Sharing out the kinetic energy in H₈⁷⁺ as a piece of the square lattice

Nuclei 1–8, each of charge 1, are fixed in the xy plane at (0,1), (1,0), (1,1), (2,1), (2,2), (3,2), (3,3) and (4,2), in units of 0.5. An electron in ℝ³, at distances r₁, …, r₈ from them, has H = −½Δ − 1/r₁ − … − 1/r₈ in atomic units. How well do fragments of fewer than 8 nuclei bound its ground energy E from below?

Bounds are rounded outwards (lower ones down, upper ones up). Gaps, and the percentages of them closed, come from the printed bounds.

The point group C₂h makes the sites within {1,8}, {2,7}, {3,6} and {4,5} equivalent. The distances are
site | to 1 | to 2 | to 3 | to 4 | to 5 | to 6 | to 7 | to 8
1 | 0 | 0.707 | 0.5 | 1 | 1.12 | 1.58 | 1.80 | 2.06
2 | 0.707 | 0 | 0.5 | 0.707 | 1.12 | 1.41 | 1.80 | 1.80
3 | 0.5 | 0.5 | 0 | 0.5 | 0.707 | 1.12 | 1.41 | 1.58
4 | 1 | 0.707 | 0.5 | 0 | 0.5 | 0.707 | 1.12 | 1.12

If H is an average of Hamiltonians with charges on fewer sites, E is at least the average of their ground energies, since H's ground state is a trial state for each of these fragments. If each fragment's weight is shared among its images under C₂h, it's enough to match the total charges 2 on {1,8}, 2 on {2,7}, 2 on {3,6} and 2 on {4,5}. Single atoms do best with charge 8 each and the weights 1/4, 1/4, 1/4 and 1/4, which gives E ≥ −32. For more sites, a search with linear programs picks weights, and charges in steps of 0.5. Beyond pairs it skips some sets of sites, favouring the most spread out. Pairs are certified in spheroidal coordinates, larger fragments by Birman–Schwinger.

With nearest-neighbour pairs:
−½Δ − 5/r₁ − 2.5/r₃ (sites 0.5 apart) ≥ −17.74, weight 2/5
−½Δ − 5/r₂ − 2.5/r₃ (sites 0.5 apart) ≥ −17.74, weight 2/5
−½Δ − 5/r₄ − 5/r₅ (sites 0.5 apart) ≥ −24.85, weight 1/5
The charges add up: (2/5)(5) = 2 on {1,8}; (2/5)(5) = 2 on {2,7}; (2/5)(2.5) + (2/5)(2.5) = 2 on {3,6}; (1/5)(10) = 2 on {4,5}. So E ≥ −(2/5)(17.74) − (2/5)(17.74) − (1/5)(24.85) ≥ −19.17.

With all pairs:
−½Δ − 4/r₁ − 4/r₆ (sites 1.58 apart) ≥ −10.68, weight 1/2
−½Δ − 4/r₂ − 4/r₅ (sites 1.12 apart) ≥ −12.14, weight 1/2
The charges add up: (1/2)(4) = 2 on {1,8}; (1/2)(4) = 2 on {2,7}; (1/2)(4) = 2 on {3,6}; (1/2)(4) = 2 on {4,5}. So E ≥ −(1/2)(10.68) − (1/2)(12.14) ≥ −11.41.

With triples:
−½Δ − 3.5/r₁ − 2.5/r₄ − 3/r₆ (sites 1, 1.58, 0.707 apart) ≥ −11.57, weight 44/239
−½Δ − 2.5/r₁ − 2.5/r₄ − 3/r₇ (sites 1, 1.80, 1.12 apart) ≥ −8.89, weight 120/239
−½Δ − 3/r₁ − 3/r₄ − 3.5/r₇ ≥ −11.28, weight 8/239
−½Δ − 2/r₂ − 2/r₃ − 3/r₆ (sites 0.5, 1.41, 1.12 apart) ≥ −8.57, weight 45/239
−½Δ − 2.5/r₃ − 2/r₄ − 3/r₆ (sites 0.5, 1.12, 0.707 apart) ≥ −10.98, weight 22/239
The charges add up: (44/239)(3.5) + (120/239)(2.5) + (8/239)(3) = 2 on {1,8}; (120/239)(3) + (8/239)(3.5) + (45/239)(2) = 2 on {2,7}; (44/239)(3) + (45/239)(5) + (22/239)(5.5) = 2 on {3,6}; (44/239)(2.5) + (120/239)(2.5) + (8/239)(3) + (22/239)(2) = 2 on {4,5}. So E ≥ −(44/239)(11.57) − (120/239)(8.89) − (8/239)(11.28) − (45/239)(8.57) − (22/239)(10.98) ≥ −9.60.

With quadruples:
−½Δ − 2.5/r₁ − 1.5/r₄ − 2/r₅ − 2.5/r₈ (sites 1, 1.12, 2.06, 0.5, 1.12, 1 apart) ≥ −9.65, weight 2/5
−½Δ − 1/r₂ − 2/r₃ − 2/r₆ − 1/r₇ (sites 0.5, 1.41, 1.80, 1.12, 1.41, 0.5 apart) ≥ −6.55, weight 14/165
−½Δ − 1.5/r₂ − 2.5/r₃ − 2/r₆ − 2/r₇ ≥ −9.41, weight 146/495
−½Δ − 2.5/r₂ − 1.5/r₄ − 1.5/r₅ − 2.5/r₇ (sites 0.707, 1.12, 1.80, 0.5, 1.12, 0.707 apart) ≥ −9.43, weight 79/495
−½Δ − 2.5/r₃ − 2/r₄ − 3/r₆ (sites 0.5, 1.12, 0.707 apart) ≥ −10.98, weight 2/33
The charges add up: (2/5)(5) = 2 on {1,8}; (14/165)(2) + (146/495)(3.5) + (79/495)(5) = 2 on {2,7}; (14/165)(4) + (146/495)(4.5) + (2/33)(5.5) = 2 on {3,6}; (2/5)(3.5) + (79/495)(3) + (2/33)(2) = 2 on {4,5}. So E ≥ −(2/5)(9.65) − (14/165)(6.55) − (146/495)(9.41) − (79/495)(9.43) − (2/33)(10.98) ≥ −9.37.

All 8 nuclei together, with 11 Sturmian shells each, give −8.9162 ≤ E ≤ −8.9103 in 1.2 s. Gaps are measured from −8.9103.
fragments | site sets tried | lower | gap/(−E) | previous gap closed | added time
atoms | 4 | −32 | 259% | – | –
nearest-neighbour pairs | 4 | −19.17 | 115% | 56% | 0.4 s
all pairs | 16 | −11.41 | 28% | 76% | 0.6 s
triples | 16 | −9.60 | 7.7% | 72% | 27 s
quadruples | 14 | −9.37 | 5.2% | 33% | 27 s

By weight, the chosen pairs are 1.35 apart, against 1.03 over all 28 pairs. Searching again without one pair and its equivalents takes −11.41 to −11.61 for {2,5} and −11.60 for {1,6}. The pair bound lets each fragment choose its own state, with these uncertified moments:
state | ⟨−½Δ⟩ | ⟨1/r⟩ at 1,8 | ⟨1/r⟩ at 2,7 | ⟨1/r⟩ at 3,6 | ⟨1/r⟩ at 4,5
{1,6}, charges 4, 4 | 7.43 | 2.26 | – | 2.26 | –
{2,5}, charges 4, 4 | 6.99 | – | 2.39 | – | 2.39
all 8 | 2.8 | 1.05 | 1.19 | 1.66 | 1.95
On average they pay 7.21 of kinetic energy for 18.6 of attraction, where the real state pays 2.8 for 11.7.